Casimir bounds for Ni₁₀ as a three-armed dendrimer

All 10 sites are Ni²⁺ (s = 1). H = Σ J Sᵢ·Sⱼ over 9 bonds (model values, cm⁻¹):
J = 12 on 1–2, 1–3
J = 4 on 1–4, 2–5, 2–6, 3–7, 3–8
J = −4 on 4–9, 4–10
Bound E₀, the lowest of its 59,049 energies, by splitting H into solvable pieces.

Bounds are rounded outwards (lower ones down, upper ones up). Gaps, the slack and its shares come from the printed numbers.

If H is a sum of pieces, E₀ is at least the sum of their lowest eigenvalues. S(A) sums the spins on the sites A, so S(A)² = Σ s(s+1) + 2Σ Sᵢ·Sⱼ. Two such spins of sizes a and b, coupled to c (written a ⊗ b → c), have S(A)·S(B) = [c(c+1) − a(a+1) − b(b+1)]/2. Images are under the 16 symmetries generated by (9 10), (7 8), (5 6) and (2 3)(5 7)(6 8).

Minimizing each bond, E₀ ≥ −2×12×1×(1 + 1) − 5×4×1×(1 + 1) − 2×4×1×1 = −96. That would need S₁·S(2,3,4) = −3×2 = −6, below its minimum −4.

A star is a site with some of its neighbours. A linear program shares the couplings among stars:
  4 S₁·S(2,3,4) ≥ −4×1×(3 + 1) = −16
  4 S₂·S(1,5,6) ≥ −4×1×(3 + 1) = −16; likewise S₃·S(1,7,8)
  4 S₁·S(2,3) ≥ −4×1×(2 + 1) = −12
  −4 S₄·S₉ ≥ −4×1×1 = −4; likewise S₄·S₁₀
Pairs in several pieces get their full J: 3×4 = 12 on 1–2 (and pairs equivalent by symmetry). So E₀ ≥ −16 − 2×16 − 12 − 2×4 = −68.

Any state's mean energy bounds E₀ from above. A collinear state with 2, 3, 4, 9, 10 down satisfies every bond and gives −2×12 − 7×4 = −52. In a coupled state Sᵢ acts as gᵢS(A) (projection theorem), with g = 1 at first. Joining A to B adds the energy K times the product S(A)·S(B), where K = Σ J gᵢgⱼ over the bonds between them:
  Align S(1,7,8) to 3: g = 1/3.
  Align S(2,4,9,10) to 4: g = 1/4, inner bonds −2×4×1 = −8.
  Align S(5,6) to 2: g = 1/2.
  S(2,4,9,10) with S(5,6), 4 ⊗ 2 → 2: product (6 − 20 − 6)/2 = −10, K = 2×4×(1/4)×(1/2) = 1, energy −10; g scales by (20 − 10)/6 = 5/3 and −2/3.
  S(2,4,5,6,9,10) with S₃, 2 ⊗ 1 → 3: product (12 − 6 − 2)/2 = 2, K = 0, energy 0; g scales by (6 + 2)/12 = 2/3 and 1/3.
  S(1,7,8) with S(2…6,9,10), 3 ⊗ 3 → 0: product (0 − 12 − 12)/2 = −12, K = 12×(5/18)×(1/3) + 12×(1/3)×(1/3) + 4×(5/18)×(1/3) + 2×4×(1/3)×(1/3) = 100/27, energy −400/9.
So E₀ ≤ −8 − 10 − 400/9 = −562/9, with S = 0.

method | certified E₀ | relative gap to −65.080
9 bonds | ≥ −96.000 | 48%
+ 16 stars | ≥ −68.000 | 4.5%
+ mixtures of S(A)², S(B)², S(A)·S(B) (0.3 s) | ≥ −68.000 | 4.5%
SDP, ⟨O†O⟩ ≥ 0 for O linear in the spins (15 moments, <0.1 s) | ≥ −104.001 | 60%
SDP, O quadratic (216 moments, 0.2 s) | ≥ −65.374 | 0.45%
collinear | ≤ −52.000 | 20%
coupled | ≤ −62.444 | 4.1%
matrix-product state (13 multiplets kept, S = 0, 0.5 s) | ≤ −65.080 | 0

Uncertified ⟨Sᵢ·Sⱼ⟩, averaged over images, in the matrix-product state (coupled state in brackets): −1.379 (−1.222) on 1–2, −1.069 (−1.111) on 1–4, −1.237 (−1.292) on 2–5, 0.989 (1.000) on 4–9. The last split's slack, −65.08 + 68 = 2.92, divides among its pieces by how far their means in that state (from unrounded correlations) exceed their minima:
piece | mean | minimum | share with images
4 S₂·S(1,5,6) | −15.414 | −16 | 40%
4 S₁·S(2,3) | −11.03 | −12 | 33%
4 S₁·S(2,3,4) | −15.31 | −16 | 24%
−4 S₄·S₉ | −3.956 | −4 | 3%